Bounds on the spin states of a triangle of two-orbital ions with five electrons

The cluster has six orbitals and five electrons, with model parameters in eV:
- ions A, B and C: orbitals a and b at ε = 0; U = 2.5, J = 0.5
Each atom has Σ εᵢnᵢ + U Σ nᵢ↑nᵢ↓, plus Kanamori's (U − 5J/2)nᵢnⱼ − 2J Sᵢ·Sⱼ + J(c†ᵢ↑c†ᵢ↓cⱼ↓cⱼ↑ + h.c.) for each pair of its orbitals. The hopping −t Σσ (c†ᵢσ cⱼσ + h.c.) has t = 0.4 for A(a)–B(a), B(a)–C(a) and A(a)–C(a).

E(S) is this finite model's lowest energy with total spin S, measured from 2 eV, the rounded minimum without hopping. Which spin is lowest, and how much of the Hilbert space does a proof need?

Bounds are rounded outwards (lower ones down, upper ones up, after a tiny safety margin that can shift even round values). Differences and percentages come from the printed numbers.

Write n(s) for an atom with n electrons and spin s. The atomic multiplets used below are
- A, B and C: 1(1/2) at 0; 2(1) at 1; 2(0) at 2; 3(1/2) at 5

Sort the states of spin S into classes by the multiplet on each atom, merging classes that differ by a symmetry of the bond pattern. If a state's parts have lengths xₖ, then ⟨H⟩ ≥ Σ fₖxₖ² − 2Σ τₖₗxₖxₗ, where fₖ is class k's atomic energy and τₖₗ, for l < k, is the norm of the hopping between two classes. So this comparison matrix's lowest eigenvalue bounds E(S) from below. H also conserves the parity of the electron count in each of {A(a), B(a), C(a)}, A(b), B(b) and C(b), so each parity sector can have its own matrix, and E(S) is at least the least of their bounds. Numerically a lowest state lies in (even, odd, odd, odd) for S = 1/2, 3/2 and 5/2. There the matrix has four classes for S = 1/2, three classes for S = 3/2 and one class for S = 5/2. Hopping within a class lowers f by the amount shown.

class | A B C | f | τ to earlier rows, S = 1/2 | τ to earlier rows, S = 3/2 | τ to earlier rows, S = 5/2 | x² at the bound, S = 1/2 | true weight
1 | 2(1) 2(1) 1(1/2) | 0 | 0.600 within | 0.600 within | 0.400 within | 0.801 | 0.871
2 | 2(1) 2(0) 1(1/2) | 1 | 0.400 to 1, 0.346 within | 0.447 to 1, 0.600 within | no such state | 0.118 | 0.058
3 | 2(0) 2(0) 1(1/2) | 2 | 0.490 to 2, 0.200 within | no such state | no such state | 0.010 | 0.006
4 | 3(1/2) 1(1/2) 1(1/2) | 3 | 0.900 to 1, 0.632 to 2, 0.447 to 3 | 0.800 to 1, 0.800 to 2 | no such state | 0.071 | 0.065

With their entries unrounded, the matrices' lowest eigenvalues are at least −1.022, −1.044 and −0.401. Next, keep all states below a cut in f. Alone they give an upper bound. Keeping their coupling to the rest, whose own block is replaced by floors from its comparison matrix, gives a lower bound. For S = 1/2 the cuts keep 12, 72 and 186 of 210 states. The last row is a verified diagonalization, and the others took 0.3 s in all.

method | E(1/2) | E(3/2) | E(5/2)
classes by charge alone | ≥ −1.160 | ≥ −1.091 | ≥ −0.401
classes by multiplet | ≥ −1.370 | ≥ −1.311 | ≥ −0.401
classes by multiplet and parity | ≥ −1.022 | ≥ −1.044 | ≥ −0.401
cut at 1 eV | [−1.022, −0.599] | [−0.896, −0.599] | [−0.401, −0.399]
cut at 3 eV | [−0.929, −0.664] | [−0.884, −0.638] | [−0.401, −0.399]
cut at 6 eV | [−0.929, −0.928] | [−0.884, −0.883] | [−0.401, −0.399]
all states | [−0.9287, −0.9286] | [−0.8838, −0.8837] | [−0.4001, −0.3999]

For S = 1/2 the multiplet bound in the sector shown misses the last row's upper end by 0.0934 eV, or 10% of |E(1/2)|, which measures the gain from hopping. Making the true state's couplings between classes all negative changes nothing, so the slack comes from its parts not attaining the norms and floors. Finer classes needn't help: for S = 1/2 and 3/2, splitting the charge classes by multiplet lowers the bound. The ground state is a doublet, and the quartet is 44.8 to 45.0 meV higher. Given its upper bound, the rows down to the cut at 1 eV already exclude the other spins shown. Comparing the bounds by multiplet and parity with each other would wrongly favour S = 3/2.

With every hopping scaled, the bound by multiplet and parity and a numerical eigenvector give these brackets.

factor | E(1/2) | E(3/2) | E(5/2) | width/|E(1/2)|
0.25 | [−0.1776, −0.1731] | [−0.178, −0.166] | [−0.10001, −0.09999] | 2.6%
0.5 | [−0.411, −0.389] | [−0.416, −0.368] | [−0.20001, −0.19999] | 5.7%
1.5 | [−1.757, −1.566] | [−1.793, −1.514] | [−0.60001, −0.59999] | 12%
2 | [−2.741, −2.262] | [−2.599, −2.212] | [−0.80001, −0.79999] | 21%